A waveguide of width 3 with three bulges

x | 0 | 6 | 8 | 12 | 13 | 15 | 18 | 19 | 20 | 22
ceiling | 3 | 6 | 4 | 5 | 6 | 3 | 4 | 3 | 1 | 3
floor | 0 | 0 | 0 | 0 | 0 | 0 | 0 | 0 | 0 | 0

Two hard walls run straight between these heights, and level beyond them. Bound the eigenvalues λₙ of −∇² below the continuum.

Bounds are rounded outwards (lower ones down, upper ones up), and all levels with the potential V are rounded down. Gaps and percentages come from the printed numbers.

The continuum's edge is π²/9 = 1.096623. A cross-section of width w costs at least V = π²/w², so the lowest level of −f″ + Vf is a lower bound. Trial states f(x) times the local transverse ground state instead see W = V + (π²(a² + ab + b²)/3 + (a − b)²/4)/w², where a and b are the floor's and ceiling's slopes. So every level of −f″ + Wf is an upper bound (Born–Huang).

x | w | a, b | Ww²
0 to 6 | 3 to 6 | 0, 1/2 | 13π²/12 + 1/16 = 10.75
6 to 8 | 6 to 4 | 0, −1 | 4π²/3 + 1/4 = 13.41
8 to 12 | 4 to 5 | 0, 1/4 | 49π²/48 + 1/64 = 10.09
12 to 13 | 5 to 6 | 0, 1 | 4π²/3 + 1/4 = 13.41
13 to 15 | 6 to 3 | 0, −3/2 | 7π²/4 + 9/16 = 17.83
15 to 18 | 3 to 4 | 0, 1/3 | 28π²/27 + 1/36 = 10.26
18 to 19 | 4 to 3 | 0, −1 | 4π²/3 + 1/4 = 13.41
19 to 20 | 3 to 1 | 0, −2 | 7π²/3 + 1 = 24.03
20 to 22 | 1 to 3 | 0, 1 | 4π²/3 + 1/4 = 13.41

At the energy edge − κ², the solution that decays on the left starts with f′/f = κ. By Sturm, a level lies lower exactly if f has a node or ends with f′/f < −κ. In unit steps, integrate with each step's least V at κ = 0.83, and with its largest W at κ = 0.71. The integration carries unrounded values.

to x | w there | least V | f′/f | largest W | f′/f
1 | 7/2 | 0.806 | 0.682 | 1.195 | 0.762
2 | 4 | 0.617 | 0.536 | 0.878 | 0.603
3 | 9/2 | 0.487 | 0.403 | 0.672 | 0.429
4 | 5 | 0.395 | 0.278 | 0.531 | 0.255
5 | 11/2 | 0.326 | 0.151 | 0.430 | 0.065
6 | 6 | 0.274 | 0.009 | 0.356 | −0.180
7 | 5 | 0.274 | −0.129 | 0.536 | −0.290
8 | 4 | 0.395 | −0.163 | 0.838 | −0.086
9 | 17/4 | 0.546 | −0.036 | 0.631 | −0.053
10 | 9/2 | 0.487 | 0.043 | 0.559 | −0.092
11 | 19/4 | 0.437 | 0.069 | 0.498 | −0.209
12 | 5 | 0.395 | 0.053 | 0.447 | −0.463
13 | 6 | 0.274 | −0.083 | 0.536 | −0.986
14 | 9/2 | 0.274 | −0.244 | 0.881 | −7.3
15 | 3 | 0.487 | −0.218 | 1.982 | node
16 | 10/3 | 0.888 | 0.244 | 1.140 | –
17 | 11/3 | 0.734 | 0.442 | 0.924 | –
18 | 4 | 0.617 | 0.451 | 0.763 | –
19 | 3 | 0.617 | 0.455 | 1.490 | –
20 | 1 | 1.097 | 0.743 | 24.029 | –
21 | 2 | 2.467 | 1.384 | 13.409 | –
22 | 3 | 1.097 | 0.913 | 3.352 | –

The first ends above −0.83 with no node, so no level is below 0.4077. The second has a node, so λ₁ ≤ 0.5926. These and finer steps give these levels, where with V only the first is a bound:

step | levels with V | with W
1 | 0.4151, 0.5007, 0.7254, 0.8774, 1.0188 | 0.5901, 0.7054, 1.0112
1/4 | 0.4485, 0.5418, 0.7796, 0.9479, 1.0850 | 0.5396, 0.6563, 0.9309
1/32 | 0.4592, 0.5552, 0.7968, 0.9693 | 0.5265, 0.6428, 0.9089, 1.0819

Cutting off a lead 1.5 widths down with a Robin wall of coefficient κ leaves a tail that costs at least its threshold minus κ². So λₙ is at least the smaller of that and the cut region's n-th level, which finite elements bound by Lehmann–Goerisch. The same functions, with tails that decay at the rate κ, give upper bounds. Binding is the edge minus the upper bound.

n | κ | lower | upper | binding/edge | gap/binding
1 | 0.7746 | 0.496423 | 0.496425 | 54.7% | 0.00033%
2 | 0.7034 | 0.601681 | 0.601683 | 45.1% | 0.00040%
3 | 0.4925 | 0.853939 | 0.853943 | 22.1% | 0.0016%
4 | 0.2695 | 1.02393 | 1.02395 | 6.63% | 0.028%

Neumann cuts at x = 0 and 22 leave level 5 at or above 1.143, so exactly four levels lie below the edge. Of the binding energies of the first four, in steps of 1/32, V gives 106%, 109%, 124% and 175%, and W gives 95%, 92%, 77% and 20%.